Cutting fulminene into fragments: lower bounds in the Hubbard model

The molecule is C₂₆H₁₆, with the SMILES c1ccc2c(c1)ccc1c2ccc2c3ccc4ccccc4c3ccc12. Its 26 carbons, numbered in that order, have one π orbital each, and the 31 bonds are 1–2–3–4–5–6, 7–8–…–26, 1–6, 4–10, 5–7, 9–26, 13–26, 14–23 and 17–22. The Hamiltonian is H = −t Σ hᵢⱼ + U Σ nᵢ↑nᵢ↓, where hᵢⱼ = Σσ (c†ᵢσ cⱼσ + h.c.) hops along a bond. Here t = 1 and U = 4, so energies are in units of t.

We bound E₀, the lowest energy of this finite lattice model with 26 π electrons, using interacting pieces of at most six atoms.

Bounds are rounded outwards (lower ones down, upper ones up), unless marked “about”. Gaps and percentages come from the printed numbers.

From above, the best determinant found, which breaks spin symmetry with |n↑ − n↓| up to 0.77, gives −14.261 and a matrix-product state of bond dimension 300 gives E₀ ≤ −17.377, with a hopping energy of −29.8. For a lower bound, put xᵢ = nᵢ − 1 and qᵢ = xᵢ²/2. Since Σxᵢ = 0, the on-site terms equal 4Σqᵢ. If H is cut into pieces, E₀ is at least the sum of their lowest eigenvalues, each taken over all electron numbers N and spins S (Anderson's bound).

Start with the hexagons. Each term is shared equally among those of the six pieces that contain it. Like pieces share a row.

piece | how many | N, S | energy ≥
−(h₁₂ + h₁₆ + h₂₃ + h₃₄ + h₅₆) − (1/2)h₄₅ + 4(q₁ + q₂ + q₃ + q₆) + 2(q₄ + q₅) | 2 | 6, 0 | −3.688
−(1/2)(h₄₅ + h₉,₁₀) − (h₄,₁₀ + h₅₇ + h₇₈ + h₈₉) + 2(q₄ + q₅ + q₉ + q₁₀) + 4(q₇ + q₈) | 4 | 6, 0 | −3.833

So E₀ ≥ −2×3.688 − 4×3.833 = −22.708. The pieces' ground states disagree: ⟨h₄₅⟩ is 0.61 in {4, 5, 7, 8, 9, 10} but 0.77 in {1, 2, 3, 4, 5, 6} (the symmetry-averaged trial state has 0.96), and ⟨q₉⟩ is 0.129 in {4, 5, 7, 8, 9, 10} but 0.154 in {9, 10, 11, 12, 13, 26} (the trial state has 0.134). Moving a little of a term to the piece where it contributes the higher energy raises the sum.

The next table tunes the shares, then adds a free-electron piece that spans the whole graph (its minimum is −Σ|one-electron levels|), and then lets overlapping pieces trade terms Sᵢ·Sⱼ, xᵢxⱼ and longer hops that cancel in the sum.

pieces | how many | atoms in each | equal | tuned | free piece | trades | gap/hopping energy | seconds
bonds | 31 | 2 | −41.34 | −41.24 | −30.61 | −30.61 | 44% | 1.3
stars (an atom and its neighbours) | 26 | 3–4 | −24.45 | −21.31 | −21.31 | −21.23 | 13% | 2.5
connected triples | 46 | 3 | −27.25 | −24.83 | −24.11 | −24.09 | 23% | 5.1
hexagons | 6 | 6 | −22.71 | −22.64 | −22.06 | −21.95 | 15% | 3.7
connected sets of four | 80 | 4 | −27.11 | −20.84 | −20.84 | −20.09 | 9.1% | 35
bonds with all their neighbours | 31 | 4–6 | −23.97 | −20.32 | −20.32 | −19.47 | 7.0% | 36

For the bonds with all their neighbours, the three steps remove 55%, 0% and 13% of the equal shares' gap. The stars end above the hexagons, although the latter have up to six atoms. Without the free piece, the tuned bonds do worse than simply dropping U, which gives about −36.69.

Here is a whole certificate on the stars, with the shares from the column “tuned” rounded. Copies are images under the twofold symmetry of H. A piece's slack is its mean in the symmetry-averaged trial state less its bound.

piece | copies | N, S | energy ≥ | slack
−0.5h₁₂ − 0.6h₂₃ − 0.2q₁ + 3.7q₂ + 0.8q₃ | 2 | 2, 0 or 4, 0 | −0.814 | 0.129
−0.5h₁₂ − 0.6h₁₆ + 3.8q₁ − 0.2q₂ + q₆ | 2 | 2, 0 or 4, 0 | −0.777 | 0.123
−0.4h₁₆ − 0.3h₅₆ + 0.4q₁ − 0.1q₅ + 2.4q₆ | 2 | 2, 0 or 4, 0 | −0.530 | 0.098
−0.4h₂₃ − 0.3h₃₄ + 0.5q₂ + 2.6q₃ − 0.1q₄ | 2 | 2, 0 or 4, 0 | −0.495 | 0.096
−0.7h₃₄ − 0.5(h₄₅ + h₄,₁₀) + 0.6q₃ + 4.2q₄ | 2 | tie, 3 to 5 electrons | −1.118 | 0.227
−0.5h₄₅ − 0.7h₅₆ − 0.6h₅₇ − 0.1q₄ + 4.2q₅ + 0.6q₆ + 0.3q₇ | 2 | 3, 1/2 or 5, 1/2 | −1.200 | 0.235
−0.5(h₄,₁₀ + h₉,₁₀) − 0.6h₁₀,₁₁ + 4.1q₁₀ + 0.4q₁₁ | 2 | tie, 3 to 5 electrons | −1.043 | 0.223
−0.4h₅₇ − 0.5h₇₈ − 0.1q₅ + 2.9q₇ + 0.6q₈ | 2 | 3, 1/2 | −0.675 | 0.112
−0.5h₇₈ − 0.4h₈₉ + 0.8q₇ + 3q₈ − 0.1q₉ | 2 | 3, 1/2 | −0.641 | 0.106
−0.6h₈₉ − 0.5(h₉,₁₀ + h₉,₂₆) + 0.4q₈ + 4.1q₉ | 2 | tie, 3 to 5 electrons | −1.043 | 0.225
−0.5(h₉,₂₆ + h₁₃,₂₆) − 0.6h₂₅,₂₆ + 0.4q₂₅ + 4.1q₂₆ | 2 | tie, 3 to 5 electrons | −1.043 | 0.220
−0.4h₁₀,₁₁ − 0.5h₁₁,₁₂ − 0.1q₁₀ + 2.9q₁₁ + 0.7q₁₂ | 2 | 3, 1/2 | −0.663 | 0.110
−0.5h₁₁,₁₂ − 0.4h₁₂,₁₃ + 0.7q₁₁ + 2.9q₁₂ − 0.1q₁₃ | 2 | 3, 1/2 | −0.663 | 0.111

So E₀ ≥ −2×0.814 − 2×0.777 − 2×0.530 − 2×0.495 − 2×1.118 − 2×1.200 − 2×1.043 − 2×0.675 − 2×0.641 − 2×1.043 − 2×1.043 − 2×0.663 − 2×0.663 = −21.410. The slacks of all copies add up to 4.030, which is this certificate's gap up to rounding, and 12% of that lies in the piece on {4, 5, 6, 7} and its image. The best entry in the table of all the cuts gives −19.47 ≤ E₀ ≤ −17.377.